Testing ten moments of five fermion modes

The c are fermion operators, and n = c†c. Does any state have these means?
  (a) ⟨n₁⟩ = 0.9, ⟨n₃⟩ = 0.7, ⟨n₁n₂⟩ = 0.45, ⟨n₁n₃⟩ = 0.6, ⟨n₂n₃⟩ = 0.25, ⟨n₃n₄⟩ = 0.3, ⟨n₃n₅⟩ = 0.25, ⟨n₄n₅⟩ = 0.1, ⟨n₄c†₃c₅⟩ = −0.1, ⟨c†₁c†₄c₃c₂⟩ = 0
  (b) ⟨n₁⟩ = 0.98, ⟨n₃⟩ = 0.76, ⟨n₁n₂⟩ = 0, ⟨n₁n₃⟩ = 0.16, ⟨n₂n₃⟩ = 0, ⟨n₃n₄⟩ = 0.16, ⟨n₃n₅⟩ = 0.3, ⟨n₄n₅⟩ = 0.1, ⟨n₄c†₃c₅⟩ = 0.5, ⟨c†₁c†₄c₃c₂⟩ = 0.4
  (c) ⟨n₁⟩ = 0.3, ⟨n₃⟩ = 0.6, ⟨n₁n₂⟩ = 0.1, ⟨n₁n₃⟩ = 0.1, ⟨n₂n₃⟩ = 0.1, ⟨n₃n₄⟩ = 0, ⟨n₃n₅⟩ = 0.4, ⟨n₄n₅⟩ = 0.1, ⟨n₄c†₃c₅⟩ = 0, ⟨c†₁c†₄c₃c₂⟩ = 0
  (d) ⟨n₁⟩ = 0.35, ⟨n₃⟩ = 0.5, ⟨n₁n₂⟩ = 0.15, ⟨n₁n₃⟩ = 0.15, ⟨n₂n₃⟩ = 0.5, ⟨n₃n₄⟩ = 0.2, ⟨n₃n₅⟩ = 0.05, ⟨n₄n₅⟩ = 0.6, ⟨n₄c†₃c₅⟩ = −0.3, ⟨c†₁c†₄c₃c₂⟩ = −0.5

(a) For A = x₁·c†₁c₃c₂ + x₂·n₃c₄ + x₃·c†₃c₅c₄ with real x, every state has ⟨A†A + AA†⟩ = xᵀMx ≥ 0 (the T2 condition). Here Mᵢⱼ is the real part of ⟨Oᵢ†Oⱼ + OⱼOᵢ†⟩, for the operators O in A. The given means are real, so the adjoint of each operator has the same mean:
  M₁₁ = ⟨n₁⟩ − ⟨n₁n₂⟩ − ⟨n₁n₃⟩ + ⟨n₂n₃⟩; M₁₂ = ⟨c†₁c†₄c₃c₂⟩; M₁₃ = 0
  M₂₂ = ⟨n₃⟩; M₂₃ = ⟨n₄c†₃c₅⟩
  M₃₃ = ⟨n₃⟩ − ⟨n₃n₄⟩ − ⟨n₃n₅⟩ + ⟨n₄n₅⟩
With the given numbers, M = [[0.1, 0, 0], [0, 0.7, −0.1], [0, −0.1, 0.25]]. No principal 2 × 2 minor is negative. Completing squares,
  20xᵀMx = 2x₁² + (1/5)(−2x₂ + 5x₃)² + (66/5)x₂².

No square has a negative coefficient, which proves nothing by itself. But the means are those of −2|11100⟩ + |11010⟩ − 2|11001⟩ + 2|10110⟩ + 2|10101⟩ + |10011⟩ + |01110⟩ + |00111⟩ (created in the order of the modes), of squared norm 20.

(b) With the given numbers, M = [[0.82, 0.4, 0], [0.4, 0.76, 0.5], [0, 0.5, 0.4]]. Completing squares,
  50xᵀMx = (5/4)(5x₂ + 4x₃)² + (1/108)(80x₁ + 27x₂)² − (493/27)x₁².

The squared forms are independent, so a negative coefficient makes xᵀMx negative for some x, and no state has these means. For example, A = −2n₃c₄ + c†₁c₃c₂ + 2c†₃c₅c₄ demands ⟨n₁⟩ + 8⟨n₃⟩ − ⟨n₁n₂⟩ − ⟨n₁n₃⟩ + ⟨n₂n₃⟩ − 4⟨n₃n₄⟩ − 4⟨n₃n₅⟩ + 4⟨n₄n₅⟩ − 8⟨n₄c†₃c₅⟩ − 4⟨c†₁c†₄c₃c₂⟩ ≥ 0, but 0.98 + 8·0.76 − 0.16 − 4·0.16 − 4·0.3 + 4·0.1 − 8·0.5 − 4·0.4 = −0.14.

(c) With the given numbers, M = [[0.2, 0, 0], [0, 0.6, 0], [0, 0, 0.3]]. Completing squares,
  10xᵀMx = 2x₁² + 6x₂² + 3x₃².

The means pass, and are those of |11000⟩ − |10100⟩ + |10001⟩ + |01100⟩ + |01001⟩ + 2|00101⟩ + |00011⟩, of squared norm 10.

(d) With the given numbers, M = [[0.55, −0.5, 0], [−0.5, 0.5, −0.3], [0, −0.3, 0.85]]. Completing squares,
  20xᵀMx = (1/11)(11x₁ − 10x₂)² + (2/55)(5x₂ − 33x₃)² − (113/5)x₃².

No state has these means: A = 2n₃c₄ + 2c†₁c₃c₂ + c†₃c₅c₄ demands 4⟨n₁⟩ + 5⟨n₃⟩ − 4⟨n₁n₂⟩ − 4⟨n₁n₃⟩ + 4⟨n₂n₃⟩ − ⟨n₃n₄⟩ − ⟨n₃n₅⟩ + ⟨n₄n₅⟩ + 4⟨n₄c†₃c₅⟩ + 8⟨c†₁c†₄c₃c₂⟩ ≥ 0, but 4·0.35 + 5·0.5 − 4·0.15 − 4·0.15 + 4·0.5 − 0.2 − 0.05 + 0.6 + 4·(−0.3) + 8·(−0.5) = −0.15.